Barta's bound for the XXZ model on an 8-site fragment of the body-centred cubic lattice

For 8 spins 1/2, H = Σ (SᵢˣSⱼˣ + SᵢʸSⱼʸ + 0.5 SᵢᶻSⱼᶻ) over 12 bonds: 1–2, 1–3, 1–4, 1–5, 2–6, 2–7, 2–8, 3–6, 3–8, 4–7, 4–8, 5–8. Bound the lowest energy E with total Sᶻ = 0, and the step from E to the lowest energy with Sᶻ = 1.

Bounds are rounded outwards (lower ones down, upper ones up) unless marked “about”, and the stars' minima are rounded down. Errors and the step's range come from the printed bounds.

Rotating the sublattice {1,6,7,8} by π about z (Marshall) makes every exchange element −1/2, so E ≥ min Hψ/ψ for any ψ > 0 on the 70 configurations with 4 spins down. If a counts antiparallel bonds, ψ = 1 has Hψ/ψ = 1.5 − 0.75a. As a is at most 12 and averages 12×2×4×4/(8×7) = 48/7, −7.5 ≤ E ≤ −3.642.

Take ψ = tᵃ with t = 1.18. Exchanging an antiparallel bond's spins adds −½t^(the change in a) to the diagonal energy. The worst configuration at each a:
a | configurations | down spins of the worst | Hψ/ψ
12 | 2 | {2,3,4,5} | −1.5 − ½(2t⁻³ + 4t⁻⁴ + 4t⁻⁵ + 2t⁻⁶) ≥ −4.385
9 | 4 | {2,4,5,6} | −0.75 − ½(t³ + 5t⁻² + 3t⁻³) ≥ −4.280
8 | 12 | {1,2,3,4} | −0.5 − ½(t⁴ + 4t⁻¹ + 3t⁻²) ≥ −4.242
7 | 24 | {1,2,4,6} | −0.25 − ½(2t² + 3t + 1 + t⁻¹) ≥ −4.337
6 | 16 | {1,3,4,6} | −½(t³ + 3t² + 2t) ≥ −4.091
5 | 12 | {1,2,3,6} | 0.25 − ½(2t³ + 3t²) ≥ −3.482
So E ≥ −4.385. Raising t worsens the row a = 7, and lowering it a = 12. Numerically, those values of a hold 30% and 19% of the true state's weight.

For comparison, a star of d bonds with Sᶻ = m has its lowest level at −Δ/4 − ½√((d+1)²/4 + (Δ² − 1)m²) if |m| ≤ (d − 1)/2, where Δ = 0.5 is the zz coupling. Its polarized states, at Δd/4, lie higher. H is the sum of the stars of 2 and 4 bonds around {1,6,7,8}, with the minima −0.125 − ½√(1.5² − 0.75×0.5²) and −0.125 − ½√(2.5² − 0.75×0.5²), so E ≥ −2×0.844 − 2×1.357 = −4.402.

The eigenvector certifies −4.06554 ≤ E ≤ −4.06553. Barta's and Rayleigh's bounds, each optimized, with parameters counted after symmetry and errors relative to that upper end:
  tᵃ (1 parameter): −4.349 (7.0%) and −4.007 (1.4%)
  a factor per bond (5 parameters): −4.223 (3.9%) and −4.0590 (0.16%)
  + pairs at distance 2 (9 parameters): −4.130 (1.6%) and −4.0633 (0.055%)
  + all pairs (9 parameters): −4.130 (1.6%) and −4.0633 (0.055%)
Rayleigh's best t is about 1.220, and at its unrounded value Barta's bound is about −4.5.

With 3 spins down, such functions give [−3.76, −3.672]. So by them alone the step lies between −3.76 + 4.0633 = 0.3033 and −3.672 + 4.13 = 0.458. That sector's eigenvector certifies [−3.67537, −3.67536], and the two eigenvectors narrow the difference to [0.39016, 0.39018].